The Hartree–Fock weight in the 2,2′-bipyridine radical anion, from energy moments

The 2,2′-bipyridine radical anion, C₁₀H₈N₂⁻, has the SMILES c1ccc(-c2ccccn2)nc1 when neutral, whose order numbers its heavy atoms. It is held planar, with these (y, z) in Å and their images under (y, z) → (−y, −z): C1 (0.07, 3.51), C2 (−1.18, 2.85), C3 (−1.22, 1.47), C4 (0, 0.72), C9 (−1.21, −2.70), N10 (−1.22, −1.38). Hydrogens lie on the outer bisectors, with C–H = 1.09 Å. Ĥ is the Coulomb Hamiltonian of 9 of its 13 valence π electrons (74 electrons in all are frozen) in 8 orbitals: π₃² π₄² π₅² π₆² π₇¹ of Hartree–Fock (ROHF) in 6-31G, and the lowest 3 of the 5 virtual π combinations closest to the STO-3G space. Its rounded integrals define a finite-basis problem, not the continuum one. Energies are in mEh, with totals counted from E(ROHF) = −491.992 Eh. The spin-averaged Fock levels are π₃ −228 (19% each on C1 and C8), π₄ −221 (17% each on C2 and C7), π₅ −209 (16% each on C3 and C6), π₆ −134 (18% each on C1 and C8), π₇ 134 (18% each on C4 and C5), π₈ 381 (17% each on C2 and C7), π₉ 392 (16% each on C12 and C9) and π₁₀ 425 (17% each on C4 and C5). Percentages are uncertified weights of orbitals on atoms and, below, of vectors in excitations i → a of the ROHF determinant (only the largest are listed).

ψ is the lowest of 1176 ²Au states (in C₂h), with energy E₀. Bound w = |⟨Φ|ψ⟩|², for the ROHF determinant Φ, from its Lanczos coefficients a_k (diagonal) and b_k, which encode its energy moments, and a sharp floor under the second level. Bounds are rounded outwards. Widths are taken from the printed bounds; other table entries, intermediate steps and diagnostics use unrounded values.

As exceptions, (V/D)², the share of the variance and the share of the slack come from the printed numbers.

The second ²Au level (83% π₇ → π₉), rounded down, is β = 96. A verified Cholesky factorization of Ĥ − β plus a rank-one term proves that only ψ lies below it (this step needs the whole matrix, and is not timed below). So w is Φ's whole weight below 96. These are the heaviest excitations in ψ, each with the norm V and mean energy D of its part of ĤΦ, and the first-order weight (V/D)² (all uncertified):
excitation | coupling V | energy D | (V/D)² | weight in ψ
π₄ π₅ → π₈ π₉ | 69 | 1013 | 0.0046 | 0.0086
π₆ → π₁₀ | 27 | 424 | 0.0041 | 0.0039
π₃ π₆ → π₇ π₁₀ | 39 | 707 | 0.0030 | 0.0032
π₄ π₆ → π₇ π₉ | 37 | 653 | 0.0032 | 0.0032
π₄² → π₈² | 44 | 840 | 0.0027 | 0.0030

Their V² make up 25% of the variance, b₁² = 201.94². With a₁ = 0, Cantelli's inequality gives w ≥ 96²/(96² + 201.94²) ≈ 0.184. Next, a₂ = 800.59, so the Ritz values are 400.295 ∓ √(400.295² + 201.94²) = −48.05 and 848.64. As E₀ is below the first, averaging (Ĥ − 848.64)² in Φ gives w ≤ (201.94² + 848.64²)/896.69² ≈ 0.947 (Gauss). For the other side, the pivots of the Lanczos matrix minus β start from d₁ = −96, with d₂ = 800.59 − 96 + 201.94²/96 = 1129.4. Closing the chain with a* = β + b₂²/d₂ = 96 + 302.52²/1129.4 = 177.0 makes β an eigenvalue, with the levels −78.3, 96 and 960 (Gauss–Radau) and the lowest eigenvector (1, −0.3879, 0.4595). No spectrum with these moments has less weight below β (Chebyshev–Markov–Stieltjes), so w ≥ 1/(1 + 0.3879² + 0.4595²) ≈ 0.734.

Repeating this for 9 steps (9 ms to find a_k and b_k), the lowest levels also enclose E₀ (Lehmann, Ritz). The last column uses the uncertified w = 0.92696:
k | a_k | b_k | d_k | a* | E₀ ≥ | E₀ ≤ | w ≥ | w ≤ | width/(1 − w)
1 | 0 | 202 | −96 | −329 | −424.9 | 0 | 0.184 | 1 | 11
2 | 801 | 303 | 1129 | 177 | −78.4 | −48.0 | 0.734 | 0.947 | 2.9
3 | 1251 | 514 | 1074 | 342 | −57.0 | −52.1 | 0.888 | 0.935 | 0.64
4 | 1214 | 618 | 872 | 534 | −54.4 | −52.9 | 0.914 | 0.931 | 0.23
5 | 1502 | 647 | 968 | 529 | −53.62 | −53.22 | 0.9231 | 0.9286 | 0.075
6 | 1218 | 594 | 689 | 609 | −53.46 | −53.31 | 0.9253 | 0.9276 | 0.031
7 | 1468 | 615 | 859 | 536 | −53.395 | −53.351 | 0.92638 | 0.92719 | 0.011
8 | 1514 | 734 | 978 | 647 | −53.376 | −53.360 | 0.92674 | 0.92706 | 0.0044
9 | 1498 | 717 | 851 | 700 | −53.3696 | −53.3640 | 0.92687 | 0.92701 | 0.0019

At k = 3, 83% of the slack is in the lower bound, whose spectrum puts 0.055 at 96. The true second level has 6.0×10⁻⁵, and the heaviest excited levels have 0.0035 at 191 (58% π₃ → π₇), 0.0034 at 622 (11% π₃ π₆ → π₇ π₁₀) and 0.0026 at 693 (9.2% π₄ π₆ → π₈ π₁₀), uncertified. Lowering β to 21 or −23 would leave w ≥ 0.790 or 0.453. Knowing E₀ = −53.37 would give Eckart's w ≥ 96/149.37 ≈ 0.642, and Gordon's w ≤ 1/(1 + (53.37/201.94)²) ≈ 0.935, and then [0.902, 0.930] at k = 2, [0.9219, 0.9278] at k = 3 and [0.9255, 0.9273] at k = 4.